Temple and Schur bounds for Fe₄ as a sulfide-bridged cubane

Sites 1, 2 are Fe³⁺ (s = 5/2); sites 3, 4 are Fe²⁺ (s = 2). H = Σ J Sᵢ·Sⱼ over 6 bonds (model values, cm⁻¹):
J = 250 on 1–3, 2–3, 2–4
J = 220 on 1–4
J = 200 on 1–2
J = 60 on 3–4
Bound E(S), the lowest energy of total spin S, and find the ground state's spin.

Bounds are rounded outwards (lower ones down, upper ones up), and the squared elements w and the terms of Schur's sum are rounded up. Errors and differences come from the printed numbers.

With S(…) summing spins, H is H₀ = 200 S₁·S₂ + 60 S₃·S₄ + 250 S(1,2)·S(3,4) plus V = −30 S₁·S₄. If S(1,2) and S(3,4) have spins a and b, H₀ has Kambe's levels ε = −25 a(a+1) − 95 b(b+1) + 125 S(S+1) − 2110. Also −30 S₁·S₄ ≥ −30×(5/2)×2 = −150.

By Weyl, a sector's nth level is at least its nth ε − 150; ρ is this bound for n = 2. Its first Kambe state has ⟨H⟩ = η ≥ E, where each bond of V adds J × projection factors × the dot product of the groups it joins. V's squared elements w to other states follow from 6j symbols, and only nonzero ones are listed. Temple gives E ≥ η − Σw/(ρ − η) if η < ρ. The Schur complement gives E ≥ L if L < ρ and Σ w/(ε − 150 − L) ≤ η − L.

S = 0, 5 multiplets: (a, b) = (4, 4) at ε = −4510, (3, 3) at −3550, (2, 2) at −2830, (1, 1) at −2350, …
  η = −4510 − 30×(1/2)×(1/2)×(−20) = −4360, and ρ = −3700.
  To (3, 3) at −3550: w = 30²×20/7 < 2571.5
  Temple: E ≥ −4360 − 2571.5/660 ≥ −4363.90.
  Schur: L = −4363.88 works, as 2571.5/663.88 ≤ 3.8735 ≤ 3.88.

S = 1, 13 multiplets: (a, b) = (5, 4) at ε = −4510, (4, 4) at −4260, (3, 4) at −4060, (4, 3) at −3500, …
  η = −4510 − 30×(1/2)×(1/2)×(−24) = −4330, and ρ = −4410.
  To (4, 4) at −4260: w = 30²×11/36 = 275
  To (4, 3) at −3500: w = 30²×55/36 = 1375
  Temple fails, as η ≥ ρ.
  Schur: L = −4413.38 works, as 275/3.38 + 1375/763.38 ≤ 81.361 + 1.802 = 83.163 ≤ 83.38.

Diagonalization certifies −4362.8607 ≤ E(0) ≤ −4362.8606. Errors from that upper end, relative to η − E ≈ −4360 + 4362.8606 = 2.8606, with Schur and Ritz keeping the lowest Kambe states exactly:
  Weyl: ≥ −4660 (10387%)
  Temple: ≥ −4363.90 (36%)
  1 state: ≥ −4363.88 (36%), ≤ −4360 (100%)
  2 states: ≥ −4362.8625 (0.066%), ≤ −4362.848 (0.44%)
  3 states: ≥ −4362.8607 (<0.01%), ≤ −4362.8606 (<0.01%)
With the true second level, about −3466.42, in place of ρ, Temple's formula would give −4360 − 2571.5/893.58 ≈ −4362.878, an error of 0.61%.

For other spins Weyl gives E(2) ≥ −4160 from (5, 4), E(3) ≥ −3410 from (5, 4), E(4) ≥ −2410 from (5, 4), and no less for the rest. That leaves S = 0 and 1 open. With every sector diagonalized, E(0) ≤ −4362.8606 and any other spin has E ≥ −4332.874, so 0 is lowest, by at least 29.9866 cm⁻¹.